Six-state clock model on the two-sublattice honeycomb lattice, with J₁ and J₂

The infinite two-sublattice honeycomb lattice consists of the integer points (x, y) with x − y ≡ 1 (type A) or 2 (type B) mod 3, with metric R² = x² + xy + y². Each site has an angle φ that is a multiple of 60°, and H = Σ 2J cos(φᵢ − φⱼ), counting each pair once, with couplings labelled by symmetry class.

class | R² | example | pairs per site
1 | 1 | (1,0) to (0,1), A–B | 3/2
2 | 3 | (1,0) to (0,2), A–A | 3/2

Bound the ground-state energy per site, E₀, for (J₁, J₂) = (1, 1) and (−2, 1).

With spatial averages C = ⟨2cos(φᵢ − φⱼ)⟩, the energy per site is E = (3/2)J₁C₁ + (3/2)J₂C₂. An inequality that holds in every state of a small cluster can be averaged over all the cluster's symmetry images. That makes it a linear constraint on these moments in any configuration, periodic or not. Below, a, b, c, … are the values on a cluster's sites, in order, and brackets give the classes of their pairs. Each step adds a constraint that the last optimum violates, and minimizes E again. The steps were picked from a wider search, with the final certificate known.

For (1, 1), E = (3/2)C₁ + (3/2)C₂. Term by term, E ≥ −6 at the moments (C₁, C₂) = (−2, −2).
On the triangle a (1,0), b (0,1), c (0,2) [ab, bc in class 1; ac in 2], with [ab] for 2cos(a − b), 3[ab] + 2[ac] + 3[bc] ≥ −8 in all 6³ states, so L₁ = 4 + 3C₁ + C₂ ≥ 0. It was −4 at the last optimum; now linear programming gives E ≥ −4 at (−2/3, −2).
On the equilateral triangle a (1,0), b (−1,1), c (0,2) [all pairs in class 2], [ab] + [ac] + [bc] ≥ −3 in all 6³ states, so L₂ = 1 + C₂ ≥ 0. It was −1; now E ≥ −3 at (−1, −1).
On the centred triangle a (1,0), b (−1,1), c (0,1), d (0,2) [ac, bc, cd in 1; ab, ad, bd in 2], 2[ab] + 3[ac] + 2[ad] + 3[bc] + 2[bd] + 3[cd] ≥ −10 in all 6⁴ states, so L₃ = 10 + 9C₁ + 6C₂ ≥ 0. It was −5; now E ≥ −13/6 at (−4/9, −1).
On the sites of L₃, 2[ab] + [ac] + 2[ad] + [bc] + 2[bd] + [cd] ≥ −6 in all 6⁴ states, so L₄ = 2 + C₁ + 2C₂ ≥ 0. It was −4/9; now E ≥ −2 at (−2/3, −2/3).
The certificate is E + 2 = (1/8)L₃ + (3/8)L₄, in which no term is negative. From above, a search of periodic cells suggests φ = 180° where x + y ≡ 0 mod 2; otherwise φ = 0° (4-site cell). Per cell 2cos(φᵢ − φⱼ) sums to −4 over 6 and −4 over 6 pairs, which matches the optimum, so E₀ = −2.
Relative to the ordering energy (a uniformly random configuration’s energy minus this one’s), 2, the gap went 200%, 100%, 50%, 8.3%, 0, and dropping one constraint reopens it to 20% (L₃) or 8.3% (L₄). As C₁ = −2/3 + (1/6)L₃ − (1/2)L₄, any configuration within ε of E₀ has −2/3 − (4/3)ε ≤ C₁ ≤ −2/3 + (4/3)ε.

For (−2, 1), E = −3C₁ + (3/2)C₂. With L₁ to L₄, E ≥ −15/2 at (2, −1).
On the sites of L₁, −3[ab] + 2[ac] − 3[bc] ≥ −8 in all 6³ states, so L₅ = 4 − 3C₁ + C₂ ≥ 0. It was −3; now E ≥ −9/2 at (1, −1).
On the sites of L₃, 2[ab] − 3[ac] + 2[ad] − 3[bc] + 2[bd] − 3[cd] ≥ −10 in all 6⁴ states, so L₆ = 10 − 9C₁ + 6C₂ ≥ 0. It was −5; now E ≥ −11/3 at (14/9, 2/3).
On the sites of L₃, 2[ab] − 5[ac] + 2[ad] − 5[bc] + 2[bd] − 5[cd] ≥ −18 in all 6⁴ states, so L₇ = 6 − 5C₁ + 2C₂ ≥ 0. It was −4/9; now E ≥ −7/2 at (4/3, 1/3).
The certificate is E + 7/2 = (1/8)L₆ + (3/8)L₇. Take φ = 240° at (1,0); φ = 0° at (2,1); otherwise φ = 300°, with periods (3,0), (0,3) (6-site √3×√3 cell). Per cell 2cos(φᵢ − φⱼ) sums to 12 over 9 and 3 over 9 pairs, which matches the optimum, so E₀ = −7/2.
Relative to the ordering energy, 7/2, the gap went 114%, 29%, 4.8%, 0, and dropping one constraint reopens it to 11% (L₆) or 4.8% (L₇). For general couplings the multipliers are (2J₁ + 5J₂)/8 on L₆ and (−6J₁ − 9J₂)/8 on L₇. Varying J₂ alone, the proof holds for 4/5 ≤ J₂ ≤ 4/3. Below 4/5 the structure is beaten by φ = 0° everywhere, with moments (2, 2).

The searches whose results were kept took 0.05 s, with candidate clusters already listed.